Two-electron density-matrix bounds for bromomethane (CH₃Br), (12e, 10o)

The model geometry is C3v, with these bond lengths in Å: C–Br 1.93; each C–H 1.09. Angle: H1–C–H2 110°. H is the Coulomb Hamiltonian of 12 electrons in the 10 natural orbitals of a ¹A′ CASSCF/cc-pVDZ solution, with 16 inner orbitals (12 a′, 4 a″) kept full. This finite model is defined by its integrals in double precision, and its lower bounds say nothing about the continuum.

Orbitals (Cs labels; main atomic weights):
1 (a″): Br 4p
2 (a′): Br 4s
3 (a′): σ(C–H); C 2s 48%, H2/H3 1s 29%
4 (a′): σ(C–H1); C 2p 56%, H1 1s 28%
5 (a″): σ(C–H2, C–H3); C 2p 56%, H2/H3 1s 43%
6 (a′): σ(C–Br); Br 4p 57%, C 2p 36%
7 (a′): σ*(C–Br); Br 4p 38%, C 2p 36%
8 (a″): σ*(C–H2, C–H3); H2/H3 1s 53%, C 2p 36%, non-valence 11%
9 (a′): σ*(C–H1); C 2p 36%, H1 1s 34%, non-valence 11%
10 (a′): σ*(C–H); H2/H3 1s 33%, C 2s 30%, H1 1s 18%

The determinant Φ with occupations |2222220000⟩ lies at −2611.9991 hartree. E is H's lowest singlet eigenvalue, in millihartree (mEh) from there, and −E will be called the correlation energy. How closely does each positivity condition bound E, and what does it forbid?

Energy bounds are rounded outwards (lower ones down, upper ones up). The gaps and percentages that follow come from the printed numbers, and are rounded down where marked ≥.

⟨H⟩ is linear in the one- and two-electron density matrices (the moments), so its minimum under conditions that every state obeys is a lower bound, here certified in interval arithmetic. The minimizing moments are called the optimum. With annihilators a, occupations n = a†a and their total N, ⟨B†B⟩ ≥ 0 for any linear combination B of monomials aa (D), a†a† (Q) or a†a (G). For aaa (T1) or a†aa (T2), the three-electron terms cancel in ⟨B†B + BB†⟩ ≥ 0. The moments are spin-invariant, and obey the sum rules ⟨X(N − 12)⟩ = ⟨XS_z⟩ = 0 for X = 1 or a†a. So the 12 electrons form 21 singlet and 45 triplet pairs, and the 8 holes 10 and 18. The 1,391 distinct moments fill blocks of these sizes.
operators | A′ | A″
D, Q, spin 0 | 34 | 21
D, Q, spin 1 | 24 | 21
G, spin 0 | 58 | 42
G, spin 1 | 58 | 42
T1, spin 1/2 | 175 | 155
T1, spin 3/2 | 56 | 64
T2, spin 1/2 | 532 | 468
T2, spin 3/2 | 231 | 219

H couples Φ by V = 138 mEh to a function with occupations |2222202000⟩ that lies Δ = 1101 above it, so those two alone reach about Δ/2 − √(V² + Δ²/4) = −17. Full CI (7,028 ¹A′ functions) gives a state Ψ with the leading weights |2222220000⟩ 0.953, |2222202000⟩ 0.012, |2211220011⟩ 0.0041, |2212120101⟩ 0.0039, |2222020200⟩ 0.0039, |2220220020⟩ 0.0038 and occupations 2.000, 1.999, 1.983, 1.977, 1.977, 1.968, 0.034, 0.021, 0.021, 0.019. Ψ proves E ≤ −88.442 and is numerically exact, so a lower bound's gap to that is its own slack. Among cheaper upper bounds, CISD (175 functions) gives −84.3, CISDT (921 functions) gives −84.9 and CISDTQ (2,795 functions) gives −88.320.

In the ladder, Pauli caps each spin orbital at one electron. An eigenvalue is the least value of a condition's mean square over B with coefficients of norm 1, and the last column has those below −10⁻⁵ of the next two conditions, at each optimum.
conditions | E ≥ | gap | gap over −E | seconds | eigenvalues
D | −11699 | 11610.558 | 13128% | 2.2 | Q −4.9, G −30
D+Pauli | −7848 | 7759.558 | 8774% | 2.1 | Q −1.0, G −10
DQ | −524 | 435.558 | 492% | 2.4 | G −1.4, T1 −0.20
DG | −106.19 | 17.748 | 20% | 2.3 | Q −0.030, T1 −0.028
DQG | −100.63 | 12.188 | 14% | 2.5 | T1 −0.0079, T2 −0.013
DQG+T1 | −91.74 | 3.298 | 3.7% | 4.4 | T2 −0.0017
DQG+T2 | −88.709 | 0.267 | 0.30% | 38 | –
DQG+T1+T2 | −88.709 | 0.267 | 0.30% | 45 | –

D alone lets orbital 2 [Br 4s] hold 5.84 electrons, and Pauli closes 33% of the D gap.

The D+Pauli optimum violates Q, for example on orbitals 1 [Br 4p] and 2 [Br 4s]. For B = a†₁↑a†₂↓, B†B = (1−n₁↑)(1−n₂↓) = 1 − n₁↑ − n₂↓ + n₁↑n₂↓ has the rounded mean 0.000 in Ψ, but −0.997 in that optimum. In all, Q closes 94% of the D+Pauli gap. Imposing this inequality alone gives E ≥ −6877, or 13% of the gain from Q. All of Q on these 2 orbitals gives E ≥ −5938, or 26% of that gain.

The DQ optimum violates G, for example on orbitals 3 [σ(C–H)] and 5 [σ(C–H2, C–H3)]. Take B₁ = a†₅↓a₃↓ and B₂ = a†₃↑a₅↑.
rounded mean of | Ψ | DQ
B₁†B₁ = n₃↓(1−n₅↓) = n₃↓ − n₃↓n₅↓ | 0.011 | −0.004
B₂†B₂ = (1−n₃↑)n₅↑ = n₅↑ − n₃↑n₅↑ | 0.008 | −0.005
B₁†B₂ = a†₃↓a₅↓a†₃↑a₅↑ = a†₃↑a†₃↓a₅↓a₅↑ | 0.003 | −0.040
The last column's −0.005 for B₂ is already impossible, and the cross term makes it worse. For B = B₁ + B₂, ⟨B†B⟩ = −0.004 − 0.005 − 2×0.040 = −0.089, against 0.025 in Ψ. In all, G closes 97% of the DQ gap. Imposing this 2×2 block alone gives E ≥ −522, or 0.5% of the gain from G. All of G on these 2 orbitals gives E ≥ −521, or 0.7% of that gain.

The DG optimum violates Q, for example on orbital 1 [Br 4p]. For B = a†₁↑a†₁↓, B†B = (1−n₁↑)(1−n₁↓) = 1 − n₁↑ − n₁↓ + n₁↑n₁↓ has the rounded mean 0.000 in Ψ, but −0.003 in that optimum. In all, Q closes 31% of the DG gap. Imposing this inequality alone gives E ≥ −105.97, or 4.0% of the gain from Q.

The DQG optimum violates T1, for example on orbitals 3 [σ(C–H)], 6 [σ(C–Br)], 7 [σ*(C–Br)] and 10 [σ*(C–H)]. Take B₁ = a₆↑a₃↓a₃↑ and B₂ = a₁₀↓a₇↑a₆↑ (braces are anticommutators).
rounded mean of | Ψ | DQG
{B₁†, B₁} = n₃↑n₃↓n₆↑ + (1−n₃↑)(1−n₃↓)(1−n₆↑) = 1 − n₃↑ − n₃↓ − n₆↑ + n₃↑n₃↓ + n₃↑n₆↑ + n₃↓n₆↑ | 0.9710 | 0.9789
{B₂†, B₂} = n₆↑n₇↑n₁₀↓ + (1−n₆↑)(1−n₇↑)(1−n₁₀↓) | 0.0008 | 0.0003
{B₁†, B₂} = [n₆↑ + (1−n₆↑)]a†₃↑a†₃↓a₁₀↓a₇↑ = a†₃↑a†₃↓a₁₀↓a₇↑ | 0.0007 | 0.0408
In the last column the cross term's size exceeds the Cauchy–Schwarz limit √(0.9789×0.0003) = 0.0171. For B = B₁ − 16B₂, ⟨B†B + BB†⟩ = 0.9789 + 256×0.0003 − 32×0.0408 = −0.2499, against 1.1534 in Ψ. In all, T1 closes 73% of the DQG gap. Imposing this 2×2 block alone gives E ≥ −100.55, or 0.9% of the gain from T1. All of T1 on these 4 orbitals gives E ≥ −99.43, or 13% of that gain.

The DQG optimum violates T2, for example on orbitals 3 [σ(C–H)], 6 [σ(C–Br)], 7 [σ*(C–Br)] and 10 [σ*(C–H)]. Take B₁ = a†₁₀↓a₆↑a₃↑ and B₂ = a†₃↓a₇↑a₆↑.
rounded mean of | Ψ | DQG
{B₁†, B₁} = n₃↑n₆↑(1−n₁₀↓) + (1−n₃↑)(1−n₆↑)n₁₀↓ = n₁₀↓ + n₃↑n₆↑ − n₃↑n₁₀↓ − n₆↑n₁₀↓ | 0.9704 | 0.9773
{B₂†, B₂} = (1−n₃↓)n₆↑n₇↑ + n₃↓(1−n₆↑)(1−n₇↑) | 0.0010 | 0.0003
{B₁†, B₂} = [n₆↑ + (1−n₆↑)]a†₃↑a†₃↓a₁₀↓a₇↑ = a†₃↑a†₃↓a₁₀↓a₇↑ | 0.0007 | 0.0408
In the last column the cross term's size exceeds the Cauchy–Schwarz limit √(0.9773×0.0003) = 0.0171. For B = B₁ − 16B₂, ⟨B†B + BB†⟩ = 0.9773 + 256×0.0003 − 32×0.0408 = −0.2515, against 1.2040 in Ψ. In all, T2 closes 98% of the DQG gap. Imposing this 2×2 block alone gives E ≥ −100.52, or 0.9% of the gain from T2. All of T2 on these 4 orbitals gives E ≥ −98.26, or 20% of that gain.

The DQG+T1 optimum violates T2, for example on orbitals 1 [Br 4p], 2 [Br 4s], 4 [σ(C–H1)] and 5 [σ(C–H2, C–H3)]. Take B₁ = a†₁↓a₅↑a₂↑ and B₂ = a†₂↓a₄↑a₂↑.
rounded mean of | Ψ | DQG+T1
{B₁†, B₁} = (1−n₁↓)n₂↑n₅↑ + n₁↓(1−n₂↑)(1−n₅↑) = n₁↓ − n₁↓n₂↑ − n₁↓n₅↑ + n₂↑n₅↑ | 0.00023 | 0.00053
{B₂†, B₂} = n₂↑(1−n₂↓)n₄↑ + (1−n₂↑)n₂↓(1−n₄↑) | 0.00002 | −0.00001
{B₁†, B₂} = −[n₂↑ + (1−n₂↑)]a†₂↓a†₅↑a₄↑a₁↓ = −a†₂↓a†₅↑a₄↑a₁↓ | 0.00000 | −0.00021
The last column's −0.00001 for B₂ is already impossible, and the cross term makes it worse. For B = B₁ + 2B₂, ⟨B†B + BB†⟩ = 0.00053 − 4×0.00001 − 4×0.00021 = −0.00035, against 0.00031 in Ψ. In all, T2 closes 92% of the DQG+T1 gap. Imposing this 2×2 block alone gains next to nothing. All of T2 on these 4 orbitals gains next to nothing.

The optima's moments, here and above, are uncertified. In this selection, n with no arrow counts both spins, and S is an orbital's spin.
rounded mean of | Ψ | DQG+T1+T2 | DQG+T1 | DQG | DQ
n₁ | 2.000 | 2.000 | 1.999 | 1.999 | 1.999
n₂ | 1.999 | 1.999 | 1.999 | 1.999 | 1.997
n₃ | 1.983 | 1.983 | 1.983 | 1.977 | 1.843
n₄, n₅ | 1.977 | 1.977 | 1.975 | 1.974 | 1.843
n₆ | 1.968 | 1.967 | 1.967 | 1.964 | 1.839
n₇ | 0.034 | 0.034 | 0.036 | 0.037 | 0.166
n₈ | 0.021 | 0.022 | 0.023 | 0.026 | 0.157
n₉ | 0.021 | 0.022 | 0.022 | 0.025 | 0.157
n₁₀ | 0.019 | 0.020 | 0.021 | 0.023 | 0.157
a†₇↑a†₇↓a₆↓a₆↑ | −0.109 | −0.109 | −0.112 | −0.119 | −0.212
a†₈↑a†₈↓a₅↓a₅↑ | −0.064 | −0.064 | −0.067 | −0.069 | −0.289
a†₉↑a†₉↓a₄↓a₄↑ | −0.063 | −0.063 | −0.065 | −0.068 | −0.289
S₄·S₉ | −0.005 | −0.005 | −0.004 | −0.004 | −0.002
S₅·S₈ | −0.005 | −0.004 | −0.004 | −0.004 | −0.002

So −88.709 ≤ E ≤ −88.442. CISD provably holds at least 84.3/100.63 ≥ 83.7% of the correlation energy by DQG, and 84.3/88.709 ≥ 95.0% by DQG+T1+T2.